Spectral gap of a quantum graph with 13 vertices and 15 wires

The wires are AB, BD, BI, CL, DE, EG, EM, FI, HI, HJ of length 1; AC, AK, CD, DF, FH of length 3. The Hamiltonian is −d²/dx², with ψ continuous and outgoing slopes that add up to zero at each vertex, so λ₁ = 0. Bound the gap λ₂. Does an extra wire raise it or lower it?

Bounds are rounded outwards (lower ones down, upper ones up). Percentages and ratios come from the printed bounds.

Cutting AK, CL, DE, EG, EM or HJ disconnects the graph, so rearrangement compares it only with an interval of the same length 25 (Nicaise): λ₂ ≥ π²/625 ≥ 0.0157.

From above, take ψ linear on each wire, with A = 6, B = 0, C = 9, D = 0, E = −1, F = −8, G = −1, H = −10, I = −7, J = −11, K = 12, L = 9, M = −1.

wire | ℓ | ∫ψ′² | ∫ψ | ∫ψ²
AB | 1 | 36 | 3 | 12
AC | 3 | 3 | 45/2 | 171
AK | 3 | 12 | 27 | 252
BD | 1 | 0 | 0 | 0
BI | 1 | 49 | −7/2 | 49/3
CD | 3 | 27 | 27/2 | 81
CL | 1 | 0 | 9 | 81
DE | 1 | 1 | −1/2 | 1/3
DF | 3 | 64/3 | −12 | 64
EG | 1 | 0 | −1 | 1
EM | 1 | 0 | −1 | 1
FH | 3 | 4/3 | −27 | 244
FI | 1 | 1 | −15/2 | 169/3
HI | 1 | 9 | −17/2 | 73
HJ | 1 | 1 | −21/2 | 331/3
all | 25 | 485/3 | 7/2 | 3490/3

With its mean removed, λ₂ ≤ (485/3)/(3490/3 − (7/2)²/25) = 48500/348853 ≤ 0.1391.

On all such functions, ∫ψ′² − 0.135∫ψ² has the diagonal (1.352, 2.865, 1.352, 2.307, 2.865, 1.352, 0.955, 2.108, 2.865, 0.955, 0.1983, 0.955, 0.955) and the off-diagonals −1.0225 for ℓ = 1 and −0.4008 for ℓ = 3. Of its pivots 1.35, 2.09, 1.19, 1.55, 2.19, 1.22, 0.466, 1.97, −0.391, 1.87, 0.072, 0.030, 0.238, one is negative, so these functions' gap exceeds 0.135. The rest of a general ψ vanishes at the vertices, adds its energy without a cross term, and costs at least π²/9. By Cauchy–Schwarz, 1/λ₂ ≤ 1/0.135 + 9/π², so λ₂ ≥ 0.1202. Dividing the wires into equal elements, the same two arguments give:

length | nodes | lower | upper | width/upper | time
1 | 23 | 0.1273 | 0.1291 | 1.4% | 2 ms
1/2 | 48 | 0.12761 | 0.12804 | 0.34% | 3 ms
1/4 | 98 | 0.12767 | 0.12778 | 0.086% | 8 ms
1/8 | 198 | 0.127687 | 0.127714 | 0.021% | 20 ms

On a wire of length ℓ, a solution of energy k² is fixed by its end values, which allows an exact count. The number of levels below k² is Σ⌊kℓ/π⌋ plus the number of negative Gaussian pivots of the vertex matrix with diagonal Σ cot kℓ and off-diagonals −1/sin kℓ.

Here every kℓ is below π, so only the pivots count.

k | pivots, A to M | count
0.35733 | 3.77, 5.87, 3.30, 4.31, 6.14, 3.37, 1.31, 5.51, −1.20, 4.93, 0.174, 0.0078, 0.030 | 1
0.35734 | 3.77, 5.87, 3.30, 4.31, 6.14, 3.37, 1.31, 5.51, −1.20, 4.93, 0.174, 0.0075, −0.00041 | 2

The count alone gives 0.1276847 ≤ λ₂ ≤ 0.1276919, and its lower bound is 8.1 times the first one. The elements' best lower bound is sharper, so in all 0.127687 ≤ λ₂ ≤ 0.1276919.

An extra wire adds both a connection and some length. The same count is repeated for four of the 78 pairs of vertices, starting where the trial ψ differs most.

added | ℓ | trial ψ at its vertices | new λ₂ ≥ | new λ₂ ≤ | change of midpoint
JK | 1 | −11, 12 | 0.15670 | 0.15671 | +23%
JK | 3 | −11, 12 | 0.13313 | 0.13314 | +4.3%
JK | 8 | −11, 12 | 0.074616 | 0.074617 | −42%
DJ | 1 | 0, −11 | 0.13945 | 0.13946 | +9.2%
DJ | 3 | 0, −11 | 0.13021 | 0.13022 | +2.0%
DJ | 8 | 0, −11 | 0.095799 | 0.095801 | −25%
AG | 1 | 6, −1 | 0.13051 | 0.13052 | +2.2%
AG | 3 | 6, −1 | 0.12643 | 0.12644 | −0.98%
AG | 8 | 6, −1 | 0.099746 | 0.099747 | −22%
BG | 1 | 0, −1 | 0.12768 | 0.12769 | unresolved
BG | 3 | 0, −1 | 0.12756 | 0.12757 | −0.1%
BG | 8 | 0, −1 | 0.10276 | 0.10277 | −20%

Among these, the largest rise is 23%, for JK of length 1, and the largest fall is 42%, for JK of length 8.